Bazley's bounds for two anyons with statistics parameter 2/5 in a trap, with dipolar repulsion

Two anyons in a plane gain the phase exp(iπα), α = 2/5, on exchange, and their wavefunction vanishes at contact. They have H = ½(p₁² + p₂² + r₁² + r₂²) + V in oscillator units, with V = 1/r³ at distance r. E is the lowest level with relative angular momentum α and an unexcited centre of mass.

Bounds are rounded outwards (lower ones down, upper ones up). Gaps come from the printed numbers.

Write the state as f(r) times the free r^(2/5) exp(−r²/4). On f, H = 12/5 + K + V, and means ⟨…⟩ have the weight r^(9/5) exp(−r²/2). Here Krᵏ = k rᵏ − k(k + 4/5) rᵏ⁻², so Kr² = −28/5 + 2r². ⟨Krᵏ⟩ = 0 and ⟨r⟩ = μ = √2 Γ(19/10)/Γ(7/5) ≈ 1.532963 give ⟨r²⟩ = 14/5, ⟨r³⟩ = (19/5)μ, ⟨r⁴⟩ = 336/25, ⟨r⁵⟩ = (551/25)μ and ⟨r⁷⟩ = (21489/125)μ.

K has eigenfunctions f₀ = 1 and f₁ = 1 − (5/14)r², at 0 and 2, and ⟨f₁²⟩ = ⟨1 − (5/7)r² + (25/196)r⁴⟩ = 1 − 2 + 12/7 = 5/7. If P projects on the first n, Schwarz's inequality gives Bazley's V ≥ P(PV⁻¹P)⁻¹P. K plus this smaller operator is an n × n matrix with all other levels untouched, so its levels are lower bounds. V⁻¹ = r³ needs
⟨f₀|r³|f₀⟩ = ⟨r³⟩ = (19/5)μ
⟨f₀|r³|f₁⟩ = ⟨r³ − (5/14)r⁵⟩ = (19/5)μ − (551/70)μ = −(57/14)μ
⟨f₁|r³|f₁⟩ = ⟨r³ − (5/7)r⁵ + (25/196)r⁷⟩ = (19/5)μ − (551/35)μ + (21489/980)μ = (1957/196)μ.
Normalized, V⁻¹ ≈ [[5.825, −7.385], [−7.385, 21.43]], which is inverted before rounding.
n = 1 gives the level 1/((19/5)μ) ≈ 0.172 < 2, so E − 12/5 ≥ 0.171.
For n = 2, inverting and adding K gives [[0.305, 0.105], [0.105, 2.083]], with lowest eigenvalue 1.194 − √(0.889² + 0.105²) ≈ 0.299 < 4, so E − 12/5 ≥ 0.298.

Against the weight's r^(9/5), ⟨r⁻³⟩ diverges, so first-order theory gives no upper bound. Here are the bounds on E − 12/5, with gaps relative to V's shift of this level, about 0.642.
n | lower | below the final upper bound
1 | 0.171 | 73%
2 | 0.298 | 54%
4 | 0.447 | 30%
8 | 0.560 | 13%
16 | 0.616 | 4.0%
32 | 0.6361 | 0.91%
The last step divides the gap by 4.0/0.91 ≈ 4.4. Inner projections and Rayleigh–Ritz on 24 powers of r, odd ones included and the trial ones starting at r (0.26 s), give 0.6419317 ≤ E − 12/5 ≤ 0.6419362. Altogether 3.0419317 ≤ E ≤ 3.0419362.